⁴⁷Ti in the f7/2–p3/2 shell model with a Gaussian force, spin 1/2

⁴⁷Ti is modelled as two protons and five neutrons outside an inert ⁴⁰Ca core, in the finite basis of the orbits 0f7/2 and 1p3/2 at ε = 0 and 2.1 MeV. They interact only through the force v exp(−r₁₂²/(0.8 b)²), for oscillator orbitals of length b, with v = −48, −32, 16 and 80 MeV in triplet-even, singlet-even, triplet-odd and singlet-odd states. Bound E, the lowest of the 200 levels with spin I = 1/2.

Bounds are rounded outwards (lower ones down, upper ones up). Gaps come from the printed numbers, and each set of other percentages is rounded to sum to 100%, counting any unlisted rest.

Diagonal elements of the interaction V, in MeV:
f7/2–f7/2, J = 0…7: −1.26, 0.46, −0.26, −0.19, −0.09, −0.57, −0.02, −1.86
f7/2–p3/2, J = 2…5: 0.34, −0.62, 0.02, −1.77 (T = 0) and −0.62, 0.10, −0.17, 0.27 (T = 1)
p3/2–p3/2, J = 0…3: −1.16, −0.35, −0.17, −1.66
Between J = 0 pairs in f7/2, p3/2, V ≈ [−1.26, −0.52; −0.52, −1.16].

Average over all determinants of protons (f7/2)², neutrons (f7/2)⁵. Pair counts times means of the unrounded V, isospin 0 then 1, are 5.625·(−0.947) + 15.375·(−0.131) for f7/2–f7/2. With Σε = 0, this centroid, taken without regard to spin, is −7.34.

H is the sum over 21 pairs of V + (ε₁ + ε₂)/6, whose lowest eigenvalues, with their (J, T), are at least −1.858 (7, 0), −1.769 (5, 0), −1.511 (0, 1) and −1.292 (3, 0). So E ≥ 21·(−1.858) ≥ −39.02.

Minimizing ⟨H⟩ over two-body density matrices that obey necessary conditions gives a lower bound. Coupled to good angular momentum, the matrix has 30 entries, with ⟨I²⟩ = 3/4 and ⟨T²⟩ ≥ 15/4. D, Q and G require ⟨O†O⟩ ≥ 0 for O = aa, a†a† and a†a, and T1 and T2 require ⟨O†O + OO†⟩ ≥ 0 for a†a†a† and a†a†a, in blocks labelled by the rank and isospin of O. Where a row's optimum clearly violates a block not yet imposed, one is named. The last row gives up isospin averaging, to fix exactly Z = 2 valence protons.
conditions | blocks, largest size | E ≥ | gap | violated eigenvalue | time
D | 12, 3 | −28.97 | 1252% | G(1, 0): −1.4 | 10 ms
DQ | 24, 3 | −28.97 | 1252% | G(1, 0): −1.4 | 20 ms
DG | 28, 4 | −14.26 | 333% | T2(7/2, 1/2): −0.14 | 30 ms
DQG | 40, 4 | −14.26 | 333% | T2(7/2, 1/2): −0.14 | 30 ms
+T1 | 58, 12 | −14.26 | 333% | T2(7/2, 1/2): −0.14 | 60 ms
+T2 | 79, 34 | −12.10 | 198% | – | 0.2 s
+sharp Z | 86, 68 | −11.60 | 166% | – | 2 s
From above, diagonalization (4,546 states, 0.8 s) gives −8.94. So −11.60 ≤ E ≤ −8.94 MeV, with the lower bound from the +sharp Z row, whose own certificate isn't printed. Gaps to that upper bound are shares of 1.60 MeV, the trial state's gain below the centroid.

In the trial state, the DQG certificate's squares make up its gap of 5.32 MeV (G 64%, D 36%). Of its 16 G blocks, these matter most. Listed, from unrounded values, are the lowest eigenvalue at the DQ optimum, the MeV lost if the block is dropped, its squares' value in the trial state, and the main transitions in its leading square.
block | eigenvalue | loss | value | transitions
(5, 0) | −0.87 | 0.97 | 1.06 | 60% p3/2→f7/2, 25% f7/2→f7/2, 15% f7/2→p3/2
(7, 0) | −0.49 | 0.75 | 1.13 | 100% f7/2→f7/2
(1, 1) | −0.52 | 0.64 | 0.61 | 71% p3/2→p3/2, 29% f7/2→f7/2
(2, 1) | −0.10 | 0.057 | 0.10 | 80% p3/2→f7/2, 12% p3/2→p3/2, 8% f7/2→f7/2
(3, 1) | −0.28 | 0.054 | 0.36 | 50% p3/2→p3/2, 30% p3/2→f7/2, 14% f7/2→f7/2
(3, 0) | −1.42 | 0.051 | 0.15 | 60% p3/2→p3/2, 32% p3/2→f7/2, 5% f7/2→p3/2
(1, 0) | −1.42 | 0.0094 | 0.01 | 72% f7/2→f7/2, 28% p3/2→p3/2

The orbits' occupations (uncertified), and the number of pairs in the fullest J = 0 isotriplet:
optimum | f7/2 | p3/2 | pairs
DQ | 4.72 | 2.28 | 13.11
DQG | 6.00 | 1.00 | 2.40
+T1 | 6.00 | 1.00 | 2.40
+T2 | 6.49 | 0.51 | 2.06
diagonalization | 6.54 | 0.46 | 0.77

With ⟨H⟩ ≤ −8.94 added, the last rung proves that the lowest state has, on average, 4.59 to 7.00 nucleons in f7/2 and 0.00 to 2.41 in p3/2.